Bounds on the pair-binding energy of a seven-site cluster with 14 bonds in the attractive Hubbard model

The seven sites have one orbital each, and the 14 bonds are 1–2–3–4–5–6, 1–4, 1–5, 1–6, 1–7, 2–5, 3–5, 3–6, 3–7 and 5–7. The Hamiltonian is H = −t Σ hᵢⱼ + U Σ nᵢ↑nᵢ↓, where hᵢⱼ = Σσ (c†ᵢσ cⱼσ + h.c.) hops along a bond. Here t = −1 and U = −4, so energies are in units of |t|.

E(N) is the lowest energy of this finite lattice model with N electrons and any spin. We bound Δ = E(8) + E(6) − 2E(7).

Bounds are rounded outwards (lower ones down, upper ones up). Differences and percentages come from the printed numbers.

The one-electron levels are −2.9185, −1.2997, 0 (four times) and 4.2182, so seven free electrons leave an open shell, with three in the four orbitals at 0.

energy | N = 6 | N = 7 | N = 8 | second difference
free electrons | −8.4364 | −8.4364 | −8.4364 | 0.0000
least interaction energy | −12 | −12 | −16 | −4
best determinant found (upper bounds) | −17.063 | −17.772 | −20.613 | −2.132
Lanczos vector (upper bounds) | −17.295 | −18.089 | −21.366 | −2.483

The Lanczos vectors have spins 0, 1/2 and 0. To prove Δ < 0, a lower bound on E(7) must exceed the mean of its neighbours' upper bounds, −19.3305. For each N we minimize ⟨H⟩ over moments for which ⟨A†B⟩ is a positive semidefinite matrix and ⟨A†(Σnᵢ − N)⟩ = 0, averaging over the 48 permutations of the sites that preserve H, and verify the dual solution in interval arithmetic. For N = 7 every multiplet has a member with total Sᶻ = ½, so that is fixed too. At odd N, operators that lead to an impossible sector are set to annihilate the state. Rung 0 draws A and B from 1, cᵢσ, nᵢ, nᵢ↑nᵢ↓, cᵢ↑cᵢ↓ and the spins Sᵢ, and each later rung adds a family, all together with adjoints, spin-rotated images and i ↔ j.

rung | added | most moments | seconds | E(6) ≥ | E(7) ≥ | E(8) ≥ | Δ ≥ | Δ ≤
0 | – | 68 | 0.1 | −20.437 | −20.437 | −24.437 | −8.696 | 2.213
1 | nᵢ↓cᵢ↑ on the 7 sites | 94 | 0.2 | −18.014 | −19.107 | −22.154 | −3.990 | −0.447
2 | c†ⱼ↓cᵢ↑cᵢ↓ on the 14 bonds | 204 | 0.4 | −17.821 | −18.906 | −22.039 | −3.682 | −0.849
3 | nᵢcⱼ↑ on the 14 bonds | 324 | 0.7 | −17.343 | −18.518 | −21.457 | −2.622 | −1.625
4 | c†ᵢσ cⱼσ′ and cᵢσ cⱼσ′ on the 14 bonds | 394 | 1.1 | −17.329 | −18.445 | −21.445 | −2.596 | −1.771
5 | c†ₖ↓cᵢ↑cᵢ↓ on the 7 pairs i, k two bonds apart | 433 | 1.3 | −17.319 | −18.332 | −21.411 | −2.552 | −1.997
6 | nᵢcₖ↑ on the 7 pairs i, k two bonds apart | 454 | 1.7 | −17.308 | −18.259 | −21.400 | −2.530 | −2.143
7 | Sᶻᵢcⱼ↑ + S⁻ᵢcⱼ↓ on the 14 bonds | 636 | 2.0 | −17.300 | −18.234 | −21.382 | −2.504 | −2.193

Rung 1 is the first to prove Δ < 0, so no chemical potential makes N = 7 the ground state. Moving one electron between two separate copies that hold 7 each lowers their total energy by 2.193 to 2.504. Rung 6 shows that the determinants' −2.132 is too high. The last brackets on the three energies are 0.005, 0.145 and 0.016 wide, which makes that on Δ 0.311 wide, or 13% of the trial states' |Δ|.

Rung 7 gives these bounds when it is told less about the sector. With only the mean number fixed, it admits an equal mixture of 6 and 8 electrons, so no list of operators could prove Δ < 0.

rung 7 with | E(6) ≥ | E(7) ≥ | E(8) ≥ | Δ ≥ | Δ ≤
no condition on Sᶻ | −17.300 | −19.343 | −21.382 | −2.504 | 0.025
only ⟨Σnᵢ⟩ = N | −17.300 | −19.348 | −21.383 | −2.505 | 0.035

These are some of the last rung's uncertified moments, with the symmetry-averaged trial states' in brackets.

moment | N = 6 | N = 7 | N = 8
⟨n₁⟩ | 1.593 (1.617) | 1.226 (1.130) | 1.454 (1.483)
⟨n₂⟩ | 0.299 (0.286) | 0.744 (0.782) | 0.886 (0.871)
⟨n₅⟩ | 1.617 (1.620) | 1.572 (1.610) | 1.547 (1.550)
Σ⟨nᵢ↑nᵢ↓⟩ | 2.411 (2.408) | 2.638 (2.578) | 3.412 (3.406)

Around other electron numbers, rung 7 gives:

N | E(N) ≥ | E(N) ≤ | Δ ≥ | trial Δ | Δ ≤
3 | −8.821 | −8.820 | – | – | –
4 | −12.833 | −12.829 | 2.856 | 2.875 | 2.883
5 | −13.981 | −13.963 | −2.207 | −2.198 | −2.162
6 | −17.300 | −17.295 | 2.375 | 2.538 | 2.548
7 | −18.234 | −18.089 | −2.504 | −2.483 | −2.193
8 | −21.382 | −21.366 | 2.179 | 2.436 | 2.468
9 | −22.319 | −22.207 | −2.391 | −2.364 | −2.140
10 | −25.423 | −25.412 | 2.199 | 2.312 | 2.334
11 | −26.306 | −26.305 | – | – | –